Bounds on the magnetization curve of the spin-1 Heisenberg antiferromagnet on the kagome lattice with bonds across the hexagons, J = (1, 2/3)

Spins 1 sit on the infinite kagome lattice with bonds across the hexagons. Its 2D cell has three sites (A1 to A3), and A2(0,1) is A2 shifted by (0,1) cells. Each cell's nine bonds form two symmetry classes:
class 1, J₁ = 1: A1–A2, A1–A2(0,1), A1–A3, A1–A3(−1,1), A2–A3, A2–A3(−1,0) (making a connected net)
class 2, J₂ = 2/3: A1–A1(1,0), A2–A2(1,−1), A3–A3(0,1) (diameters of the hexagons, making chains)
H = Σ J Sᵢ·Sⱼ − h Σ Sᶻᵢ counts each bond once, with ħ = 1. Bound the ground-state energy per site e at every h ≥ 0, and the field h* at which all spins become polarized.

Decimal bounds and ranges are rounded outwards (lower ends down, upper ends up). Gaps and the trial energy's size come from the rounded bounds.

Let c₁, c₂ be the mean of ⟨S·S⟩ over each class, and m that of ⟨Sᶻ⟩. Then e = 2c₁ + (2/3)c₂ − hm. A piece with total spin T has Tᶻ ≤ T, so any rising line under its levels, plotted against T, is an operator inequality in Tᶻ. Averaged over the piece's symmetry copies, it holds for these means in any state. S₁, S₂, … are a piece's spins as listed, and a sum of spins shares its letter with its quantum number.

The bond A1–A2 has levels −2, −1, 1 at T = 0, 1, 2, so c₁ ≥ max[−2, 2m − 2, 4m − 3].
The bond A1–A1(1,0) likewise gives c₂ ≥ max[−2, 2m − 2, 4m − 3].
(a) On the triangle {A1, A2, A3}, T = S₁+S₂+S₃ gives S₁·S₂ + S₁·S₃ + S₂·S₃ = (1/2)T(T+1) − 3. Its lowest level for each T is −3, −2, 0, 3 at T = 0, 1, 2, 3, and Tᶻ averages to 3m. So
  3c₁ ≥ max[−3, 3m − 3, 6m − 4, 9m − 6].
(b) On the 5-site piece {A1, A1(1,0), A1(−1,0), A2, A3}, K = S₄+S₅, L = S₂+S₃+K and T = S₁+L give 2S₁·L + S₄·S₅ = T(T+1) − L(L+1) + (1/2)K(K+1) − 4. Its lowest level for each T is −6, −8, −9, −9, −1, 9 at T = 0, 1, 2, 3, 4, 5, and Tᶻ averages to 5m. So
  5c₁ + 4c₂ ≥ max[−9, 40m − 33, 50m − 41].

Minimizing e under these, with c₁ ≤ 1, c₂ ≤ 1 and |m| ≤ 1, gives a broken line:
h | optimal c₁, c₂ | optimal m | e ≥
0 to 7/6 | −1, −1 | 0 | −8/3
7/6 to 10/3 | −9/13, −18/13 | 4/13 | −30/13 − (4/13)h
10/3 to 16/3 | −2/3, −4/3 | 1/3 | −20/9 − (1/3)h
16/3 to 20/3 | −1/3, −1 | 1/2 | −4/3 − (1/2)h
20/3 to 26/3 | 0, −1/3 | 2/3 | −2/9 − (2/3)h
above 26/3 | 1, 1 | 1 | 8/3 − h
As e is concave in h, and its slope is at least −1, only the corners need proof, each by a positive combination of the inequalities. For example:
  h = 0: e = (7/6)c₁ + (1/6)(5c₁ + 4c₂) ≥ −7/6 − 3/2 = −8/3
  h = 16/3: e = (2/3)(c₂ − 2m) + 2(c₁ − 2m) ≥ −4/3 − 8/3 = −4
  h = 26/3: e = (2/3)(c₂ − 4m) + 2(c₁ − 3m) ≥ −2 − 4 = −6

Trial states give upper bounds. In the cone state the spins have azimuth 0° at A1, 120° at A2, 240° at A3, advancing by 240° and 120° per cell along the axes, and one polar angle θ. So e ≤ −(4/3) sin²θ + (8/3) cos²θ − h cos θ, which is least at cos θ = (1/8)h, up to 1.
State 1 has all spins up: c₁ = 1, c₂ = 1 and m = 1, so e ≤ 8/3 − h.

The pieces are added one at a time below. Gaps are relative to 1.333, the size of the trial energy at h = 0. The last column is what the inequalities allow once e is at most the trial energy, before that is rounded.
h | e ≥ from bonds | with (a) | with (b) | e ≤ | gap | m over its saturated value
0 | −5.334 | −3.334 | −2.667 | −1.333 (cone) | 100% | ≤ 0.50
2 | −5.334 | −3.334 | −2.924 | −1.583 (cone) | 101% | ≤ 0.67
4 | −5.334 | −3.556 | −3.556 | −2.333 (cone) | 92% | ≤ 0.79
6 | −5.667 | −4.334 | −4.334 | −3.583 (cone) | 56% | 0.18 to 0.91
8 | −6.667 | −5.556 | −5.556 | −5.333 (state 1) | 17% | 0.50 to 1.00

Above h = 26/3 the lower bound equals the polarized state's energy, so h* ≤ 26/3 < 8.667. The cone is lower than that state up to h = 8. Small tilts εu, with u = 1, −1, 0 on A1, A2, A3 and reversed with each step along the first axis, do better. As Σ(uᵢ − uⱼ)² is 12 and 8 by class, they change a cell's energy by ε²/2 times hΣSᵢuᵢ² − ΣJSᵢSⱼ(uᵢ − uⱼ)² = 2h − 52/3, which is negative for h < 26/3. So h* = 26/3 exactly.